Stretching zero-point energy of (fluoromethyl)germane

Consider the 7 bonds of (fluoromethyl)germane (SMILES F[CH2][GeH3]), leaving out all other motion: 1 is C–F (1.386 Å, a = 1.99 Å⁻¹); 2 is C–Ge (1.986 Å, a = 1.49 Å⁻¹); 3 and 4 are C–H (1.104 Å, a = 1.96 Å⁻¹); 5 and 6 are Ge–H (1.541 Å, a = 1.45 Å⁻¹); 7 is Ge–H (1.545 Å, a = 1.44 Å⁻¹). With Δrᵢ a bond's extension and aᵢ its Morse parameter, let xᵢ = aᵢΔrᵢ ∈ ℝ, pᵢ = −i∂/∂xᵢ and yᵢ = 1 − exp(−xᵢ). Wilson's kinetic matrix and B3LYP/def2-SVP force constants, rounded and without couplings under 0.4%, give symmetric matrices g and f. In cm⁻¹, H = p·gp + y·fy, with

p·gp = 9.08p₁² + 3.63p₂² + 69.7(p₃² + p₄²) + 35.6(p₅² + p₆²) + 35.2p₇² − 2.8p₁p₂ − 3.6(p₁p₃ + p₁p₄) − 2.9(p₂p₃ + p₂p₄) − 0.33(p₂p₅ + p₂p₆) − 0.32(p₂p₇ + p₅p₆ + p₅p₇ + p₆p₇) − 3.3p₃p₄,
y·fy = 35900y₁² + 27700y₂² + 33900(y₃² + y₄²) + 32300(y₅² + y₆²) + 32200y₇² + 4700y₁y₂ + 2800(y₁y₃ + y₁y₄) + 520(y₁y₅ + y₁y₆) + 330y₁y₇ + 530(y₂y₃ + y₂y₄) + 300(y₂y₅ + y₂y₆) + 280y₂y₇ + 460y₃y₄.

Bound its lowest eigenvalue E. All claims are about this model, not about experiment.

Bounds, including any figure marked "at least", are rounded outwards (lower ones down, upper ones up); within lower bounds, ε and d·η/2 are rounded up, and the bonds' energies down. The percentages below come from the printed numbers.

Uncoupled, each bond would be a Morse oscillator with energy √(gᵢᵢfᵢᵢ) − gᵢᵢ/4, in all 568.670 + 316.190 + 2·1519.725 + 2·1063.425 + 1055.831 = 7106.991. Since |2gᵢⱼpᵢpⱼ| ≤ ε(gᵢᵢpᵢ² + gⱼⱼpⱼ²) for ε = |gᵢⱼ|/√(gᵢᵢgⱼⱼ), and likewise for f, paying for the cross terms leaves the shares (0.612, 0.527, 0.812, 0.812, 0.975, 0.975, 0.975) of the gᵢᵢ and (0.822, 0.89, 0.943, 0.943, 0.986, 0.986, 0.99) of the fᵢᵢ. So E ≥ 403.56 + 216.68 + 2·1330.93 + 2·1042.72 + 1037.38 = 6404.92, and with one quantum in bond 2 the next level is at least 6835.43.

Completing a square with any vector field F(x) gives p·gp ≥ div F − F·g⁻¹F. Take F = N(y − η) for a matrix N with diagonal d, so that div F = Σdᵢ(1 − yᵢ), and put η = f⁻¹d/2. What remains is a quadratic form, and

E ≥ tr N − d·η/2 whenever f − Nᵀg⁻¹N ⪰ 0.

For N = diag(487.2, 204.4, 1457.4, 1457.4, 1065.2, 1065.2, 1056.7) that matrix has the pivots 7550, 14300, 2020, 275, 386, 297, 4.31, and E ≥ 6793.5 − 58.38. The choice N = √(gf) makes the matrix vanish. Its trace is half the sum of the harmonic frequencies 604.7, 1136.3, 2125.9, 2143.2, 2149.5, 3044.1, 3099.9, which before their rounding is at least 7151.691. It has d = (563.11, 307.38, 1535.99, 1535.99, 1072.31, 1072.31, 1064.61) and η = (0.00551, 0.00439, 0.0222, 0.0222, 0.0165, 0.0165, 0.0165), whose unrounded values give d·η/2 ≤ 62.894.

From above, take the product of exp(−bᵢ(1 − mᵢ)xᵢ + bᵢyᵢ), with b = (62.88, 87.35, 22.05, 22.05, 30.12, 30.12, 30.25) and means ⟨y⟩ = m = (0.0056, 0.00456, 0.0223, 0.0223, 0.0165, 0.0165, 0.0165). Its energy is 3522.50 (kinetic) + 3522.96 (variances) + 63.12 (m·fm). Ritz's method multiplies it by polynomials in y. Each distance below is to the best opposite bound, 7088.797 or 7088.859, relative to the anharmonic correction 62.894.

method | bound | distance | time
N diagonal | ≥ 6735.12 | 562% | 40 ms
N on bonds that meet (31 entries) | ≥ 7084.2 | 7.4% | 50 ms
N full (49 entries) | ≥ 7088.797 | 0.099% | 30 ms
degree 0 (1 function) | ≤ 7108.6 | 31% | 50 ms
degree 2 (36 functions) | ≤ 7089.44 | 1.0% | 60 ms
degree 4 (330 functions) | ≤ 7088.876 | 0.13% | 70 ms
degree 6 (1716 functions) | ≤ 7088.859 | 0.099% | 100 ms
degree 8 (6435 functions) | ≤ 7088.859 | 0.099% | 500 ms

Temple's inequality cannot start, since 6835.43 is 253 below the trial energy. So 7088.797 ≤ E ≤ 7088.859 for (fluoromethyl)germane, and the uncoupled value is too high by at least 18.

Forcing some entries of N to zero, and maximizing its trace again, shows what the 5 kinds of pair with the largest |NᵢⱼNⱼᵢ| are worth; the loss is the fall in the lower bound. Couplings are relative to the geometric mean of the diagonal, and the correlation of the y's is the Ritz state's.

pairs | bonds | in g | in f | correlation | loss
(1,2) | C–F, C–Ge | −0.244 | 0.075 | −0.157 | 79
(2,3) (2,4) | C–Ge, C–H | −0.091 | 0.009 | −0.037 | 85
(1,3) (1,4) | C–F, C–H | −0.072 | 0.040 | −0.050 | 42
(3,4) | C–H, C–H | −0.024 | 0.007 | −0.014 | 27
(1,5) (1,6) | C–F, Ge–H | 0 | 0.008 | −0.003 | 2.6

For other masses, recalculate the full N, and the Ritz value at degree 8 with b and m adapted to the new g. A deuteron on bond 3 makes g₃₃ = 37.6 and 6685.991 ≤ E ≤ 6686.059. A deuteron on bond 5 makes g₅₅ = 18.03 and 6783.943 ≤ E ≤ 6784.004. A deuteron on bond 7 makes g₇₇ = 17.87 and 6787.013 ≤ E ≤ 6787.074. In this model deuterium therefore prefers bond 3 (C–H), by at least 97 cm⁻¹.

Gaps and ratios use the printed bounds unless stated. Intermediate decimals and uncertified values are each rounded from full precision. The final lower bound is that of the full N, kept to eight decimals.